Partition function of an Ising spin glass on the complete bipartite graph K(3,4)

Spins σ = ±1 on sites a to g have H = −ΣJσσ′ over 12 bonds.
J = 1: ag, bd, bf, bg, ce, cf
J = −1: ad, ae, af, be, cd, cg
Bound ln Z at kT = 2.

Bounds are rounded outwards (lower ones down, upper ones up), and the gaps between them come from the printed numbers.

As a trial state, keep only the tree af, ag, bd, be, ce, cg. Correlations multiply along it, with t = tanh(1/2) = 0.46212, so the other bonds' J⟨σσ⟩ are: ad via gceb, −t⁵; ae via gc, t³; bf via ecga, −t⁵; bg via ec, t³; cd via eb, t³; cf via ga, t³. Gibbs–Bogoliubov adds (4t³ − 2t⁵)/T to 7 ln 2 + 6 ln cosh(1/2), so ln Z ≥ 5.749. Retuning the tree's correlations gives 5.893, with ce moving most, to 0.76.

If a random tree contains each bond with probability ρ, then H is the mean of tree models with couplings J/ρ, and convexity bounds ln Z from above. With the two trees
ae, af, bd, be, cd, cg
ad, ag, bf, bg, ce, cf
equally likely, ln Z ≤ 7 ln 2 + 6 ln cosh(1) ≤ 7.455. Over all 432 spanning trees, ρ is the effective resistance: 1/2 on every bond. That gives 7.455.

Any n sites can hold Σρ ≤ n − 1, and within that limit the best ρ evens out |J|/ρ. The densest part is the whole graph, with Σ|J| = 12 for six tree bonds. So ln Z ≤ 7 ln 2 + 6 ln cosh(1) ≤ 7.455, whatever the signs.

Splitting Z by the relative signs of some spins merges them into one, which feels the sum of their fields. Each line bounds one branch's ln Z with its own best ρ, after any constant ΣJσσ′/T among the merged spins.
a = b: field −2e + 2g; 6 ln 2 + 3 ln cosh(1) + 2 ln cosh(1/2) ≤ 5.7005
a = −b: field −2d − 2f; 6 ln 2 + 3 ln cosh(1) + 2 ln cosh(1/2) ≤ 5.7005
a = b = c: field −d − e + f + g; 5 ln 2 + 4 ln cosh(1/2) ≤ 3.947
a = b = −c: field d − 3e − f + 3g; 5 ln 2 + 2 ln cosh(3/2) + 2 ln cosh(1/2) ≤ 5.417
a = −b = c: field −3d + e − f − g; 5 ln 2 + ln cosh(3/2) + 3 ln cosh(1/2) ≤ 4.682
a = −b = −c: field −d − e − 3f + g; 5 ln 2 + ln cosh(3/2) + 3 ln cosh(1/2) ≤ 4.682
The table sums Z over the branches, giving each its own retuned tree for the lower bound. The spins are picked greedily for the upper bound, in an untimed search. Gaps are relative to ln Z − 7 ln 2, which by enumeration is 1.348.
spins merged | ln Z ≥ | ln Z ≤ | gap | time
ab | 6.138 | 6.394 | 19% | 0.05 s
abc | 6.200 | 6.201 | 0.074% | <0.01 s

Of 18 rings of 4 bonds, 10 are frustrated. Enumeration gives the levels −8 (×2), −6 (×8), −4 (×16), −2 (×24), … and ln Z = 6.200. Bethe's choice ρ = 1 gives 6.293, which the bounds already show to be too high. At other temperatures, without branching, ln Z is bounded as follows.
T | tree ≥ | exact | reweighted ≤
8 | 4.89 | 4.95 | 5.04
4 | 5.05 | 5.22 | 5.58
1 | 9.10 | 9.24 | 12.81
1/2 | 16.75 | 16.77 | 24.70